A donor in a parabolic dot and a magnetic field

The confinement has ω_x = 0.25, ω_y = 0.25 and ω_z = 0.25, and B = 0.25 lies along z. In effective atomic units and without spin, H = ½(p + A)² + 0.03125x² + 0.03125y² + 0.03125z² − 1/r, with A = (−0.125y, 0.125x, 0). Enclose E, the lowest level with L_z = m = −1 and odd parity under z → −z, in the 3D continuum.

Bounds, including intermediate ones, are rounded outwards (lower ones down, upper ones up). Gaps and percentages come from the printed numbers.

In this sector H = H₀ − 1/r with H₀ = ½p² + (5/128)ρ² + 0.03125z² − 0.125, where ρ² = x² + y². Its transverse frequency is 0.2795. Its spectrum in the sector starts at E₀ = 2·0.2795 + 1.5·0.25 − 0.125 ≈ 0.8090.

Dropping the harmonic terms leaves the Coulomb level n = 3, so E ≥ −1/18 − 0.125. By the diamagnetic inequality in the half-space z > 0, 0.235(p + A)² − 1/r ≥ −0.125/0.47. The rest of H is at least 0.5941, so E ≥ 0.3281. The tangent (5/128)ρ² ≥ 0.2666 − 0.455/ρ² turns |m| = 1 into 0.3 and n into 2.3, so dropping the well in z, E ≥ 0.0470. Giving 0.155p² to the attraction puts its level n = 3 at −(1/18)/0.31. Then H₀ − 0.155p² starts at 0.9340·√0.69 − 0.125 ≥ 0.6508. Together, E ≥ 0.4715. From above, the trial function r² e^(−λr) with nℓ = 3d has ⟨H⟩ = 0.5λ² − (1/3)λ − 0.125 + 0.5/λ², and λ = 1.1 gives E ≤ 0.5266.

To prove E ≥ ε, show that H − ε has no negative eigenvalue. For a share t of the kinetic energy, write H − ε = [t(p² + λ²)/2 − 1/r] + W. The bracket is diagonal in the Sturmians, which are Coulomb functions with the common exponent λ and ⟨1/r⟩ = 1. Its entries are tλn − 1, with n = radial nodes + ℓ + 1, so only the first few are negative. If W ≥ 0, then W ≥ WP(PWP)⁻¹PW for any projector P (Aronszajn), and with P on a few Sturmians that leaves a finite matrix. For one function φ, with w = ⟨s, Wφ⟩ on each Sturmian s, the determinant changes sign, so that one negative eigenvalue is lifted, if ⟨φ, Wφ⟩ + Σw²/(tλn − 1) < 0. Sturmians left out of a table have w = 0.

Take t = 0.2683, λ = 1.2 and ε = 0.4807. Then H₀ − 0.13415p² starts at 0.93402·√0.7317 − 0.125 ≥ 0.67395. That is at least ε + tλ²/2 = 0.673876, so W ≥ 0. For the single Sturmian φ with nℓ = 3d,
  Wφ = [2.63412/r − 1.3257 + (5/128)ρ² + 0.03125z²]φ.
The table has each operator's element between s and φ at λ = 1. By scaling, w is their sum with the weights −1.3257/1.2 = −1.10475, 0.0390625/1.2³ ≈ 0.0226056 and 0.03125/1.2³ ≈ 0.0180845, plus 2.63412 for s = φ.
s (nℓ) | overlap | ρ² | z² | w | tλn − 1 | w²/(tλn − 1)
3d | 3 | 24 | 18 | 0.1879 | −0.03412 | −1.035
4d | −√6/2 | −12√6 | −9√6 | 0.2899 | 0.28784 | 0.2920
5d | 0 | 24√21/7 | 18√21/7 | 0.5683 | 0.6098 | 0.5296
5g | 0 | −30√14/7 | 30√14/7 | −0.07250 | 0.6098 | 0.008620
6d | 0 | −6√14/7 | −9√14/14 | −0.1160 | 0.93176 | 0.01444
6g | 0 | 6√35/7 | −6√35/7 | 0.02293 | 0.93176 | 5.6e-4
The last column and ⟨φ, Wφ⟩ = 0.1879 add up to −0.0019 < 0. That lifts the bracket's only negative entry, so E ≥ 0.4807.

Now P takes all Sturmians with n ≤ N. The upper bound is Rayleigh–Ritz's in the same shells, with its own λ, and both are checked in interval arithmetic.
N | functions | λ | t | lower | upper | gap/binding | seconds, given λ
3 | 1 | 1.2 | 0.2683 | 0.4807 | 0.527 | 0.14 | 0.03
4 | 2 | 1.6 | 0.1852 | 0.4810 | 0.494 | 0.040 | 0.02
5 | 4 | 1.3 | 0.2435 | 0.48162 | 0.4851 | 0.011 | 0.02
7 | 9 | 1.5 | 0.2022 | 0.481687 | 0.48205 | 0.0011 | 0.02
9 | 16 | 2 | 0.1318 | 0.481691 | 0.481771 | 2.4e-4 | 0.02
12 | 30 | 2 | 0.1317 | 0.4817372 | 0.48173845 | 3.8e-6 | 0.03
16 | 56 | 2.5 | 0.09 | 0.4817383423 | 0.4817383475 | 1.6e-8 | 0.02
With E₀ ≈ 0.80901699437, the binding energy obeys 0.3272786468 ≤ E₀ − E ≤ 0.3272786521, and relative gaps use its lower end. The earlier lower bounds fall short of the best upper one by 202% (free atom), 47% (diamagnetic inequality), 133% (tangent), 3.1% (shared kinetic energy) and 0.32% (one-function projection).

Keeping only the lowest angular momenta, at N = 9 and the same λ, with t searched afresh:
max ℓ | its weight in ψ at N = 16 (uncertified) | lower | upper
2 | 0.9985 | 0.481691 | 0.48264
4 | 0.0014 | 0.481691 | 0.481773
6 | 1.5e-6 | 0.481691 | 0.481771

The best Ritz function's moments (uncertified), with the first trial's in brackets, are ⟨1/r⟩ ≈ 0.346 (0.367), ⟨ρ²⟩ ≈ 6.04 (6.61) and ⟨z²⟩ ≈ 4.92 (4.96).

Other levels, bounded the same way:
sector | level | lower | upper | level − E ≥ | ≤
m = 0, even in z | 1 | −0.41172 | −0.41169 | −0.89346 | −0.89342
m = 0, odd in z | 1 | 0.22785 | 0.22786 | −0.25389 | −0.25387
m = −1, even in z | 1 | 0.12383 | 0.12384 | −0.35791 | −0.35789

The sector's lowest level of H + gρ² is concave in g, and its slope is the mean ⟨ρ²⟩. So the chords between lower bounds at ±g and E ≤ 0.4817383475 enclose that mean.
g | lower at g | lower at −g | mean ≥ | ≤
0.01 | 0.5392273328 | 0.4176211798 | 5.74 | 6.42
0.001 | 0.4877481568 | 0.4756633657 | 6.009 | 6.075
0.0001 | 0.4823422191 | 0.4811338140 | 6.0387 | 6.0454
The magnetic moment is −dE/dB = 0.5 − 0.0625⟨ρ²⟩, so it lies between 0.12216 and 0.12259.